Squares of differential operators for a quartic dispersion

(a) On the line, with p = −i d/dx, let H = p⁴ + 3px²p + (1/2)x⁴. Enclose E₀, the infimum of ⟨H⟩.
(b) As in (a), with H = p⁴ + 4px²p + (1/2)x⁴.

Bounds are rounded outwards (lower ones down, upper ones up). Gaps and percentages come from the rounded numbers as printed.

(a) H is real, so take ψ real. Products are reduced by parts: ∫fψψ′ = −½∫f′ψ², ∫fψ′ψ″ = −½∫f′ψ′² and ∫fψψ″ = ∫(½f″ψ² − fψ′²).

The squares
  ‖ψ″ − (7/10)x²ψ + (17/20)ψ‖² = ⟨p⁴ + (7/5)px²p − (17/10)p² + (49/100)x⁴ − (119/100)x² − 271/400⟩
  (1/100)‖x²ψ − (1/2)ψ‖² = ⟨(1/100)x⁴ − (1/100)x² + 1/400⟩
  (8/5)‖xψ′‖² = ⟨(8/5)px²p⟩
  (17/10)‖ψ′ + (14/17)xψ‖² = ⟨(17/10)p² + (98/85)x² − 7/5⟩
  (4/85)‖xψ‖² = ⟨(4/85)x²⟩
add up to ⟨H − 83/40⟩, so E₀ ≥ 83/40 = 2.075.

Mixing xψ′ into the squares does better:
  ‖ψ″ + (11/16)x²ψ + (33/16)xψ′ + (17/16)ψ‖² = ⟨p⁴ + (737/256)px²p − (67/16)p² + (121/256)x⁴ − (715/256)x² + 5/16⟩
  (7/256)‖x²ψ + (5/7)xψ′ − (11/7)ψ‖² = ⟨(25/1792)px²p + (7/256)x⁴ − (37/256)x² + 11/112⟩
  (3/28)‖xψ′ + (1/4)ψ‖² = ⟨(3/28)px²p − 9/448⟩
  (67/16)‖ψ′ + (56/67)xψ‖² = ⟨(67/16)p² + (196/67)x² − 7/2⟩
  (13/1072)‖xψ‖² = ⟨(13/1072)x²⟩
These add up to ⟨H − 199/64⟩, so E₀ ≥ 199/64 > 3.109.

The state e^(−3x²/8) has ⟨p⁴⟩ = 27/64, ⟨px²p⟩ = 3/4 and ⟨x⁴⟩ = 4/3, so E₀ ≤ 27/64 + 9/4 + 2/3 = 641/192 < 3.339.

So 3.109 ≤ E₀ ≤ 3.339, a gap of 13% of the height above the least value of H's Weyl symbol (1.76). Numerically (uncertified) E₀ ≈ 3.2579. On the same scale the lower bounds 2.075 and 3.109 miss it by 67% and 8.5%, and the upper by 4.6%.

(b) The squares
  ‖ψ″ − (7/10)x²ψ + (17/20)ψ‖² = ⟨p⁴ + (7/5)px²p − (17/10)p² + (49/100)x⁴ − (119/100)x² − 271/400⟩
  (1/100)‖x²ψ − (1/2)ψ‖² = ⟨(1/100)x⁴ − (1/100)x² + 1/400⟩
  (13/5)‖xψ′‖² = ⟨(13/5)px²p⟩
  (17/10)‖ψ′ + (14/17)xψ‖² = ⟨(17/10)p² + (98/85)x² − 7/5⟩
  (4/85)‖xψ‖² = ⟨(4/85)x²⟩
add up to ⟨H − 83/40⟩, so E₀ ≥ 83/40 > 2.07.

Mixing xψ′ into the squares does better:
  ‖ψ″ + (2/3)x²ψ + (9/4)xψ′ + (7/6)ψ‖² = ⟨p⁴ + (179/48)px²p − (55/12)p² + (4/9)x⁴ − (53/18)x² + 5/72⟩
  (1/18)‖x²ψ + (3/2)xψ′ − (1/2)ψ‖² = ⟨(1/8)px²p + (1/18)x⁴ − (11/36)x² + 1/18⟩
  (7/48)‖xψ′ + (4/7)ψ‖² = ⟨(7/48)px²p − 1/28⟩
  (55/12)‖ψ′ + (46/55)xψ‖² = ⟨(55/12)p² + (529/165)x² − 23/6⟩
  (29/660)‖xψ‖² = ⟨(29/660)x²⟩
These add up to ⟨H − 629/168⟩, so E₀ ≥ 629/168 > 3.74.

The state e^(−x²/2) has ⟨p⁴⟩ = 3/4, ⟨px²p⟩ = 3/4 and ⟨x⁴⟩ = 3/4, so E₀ ≤ 3/4 + 3 + 3/8 = 33/8 < 4.13.

So 3.74 ≤ E₀ ≤ 4.13, a gap of 20% of the height above the least value of H's Weyl symbol (1.94). Numerically (uncertified) E₀ ≈ 3.935. On the same scale the lower bounds 2.07 and 3.74 miss it by 96% and 10%, and the upper by 10%.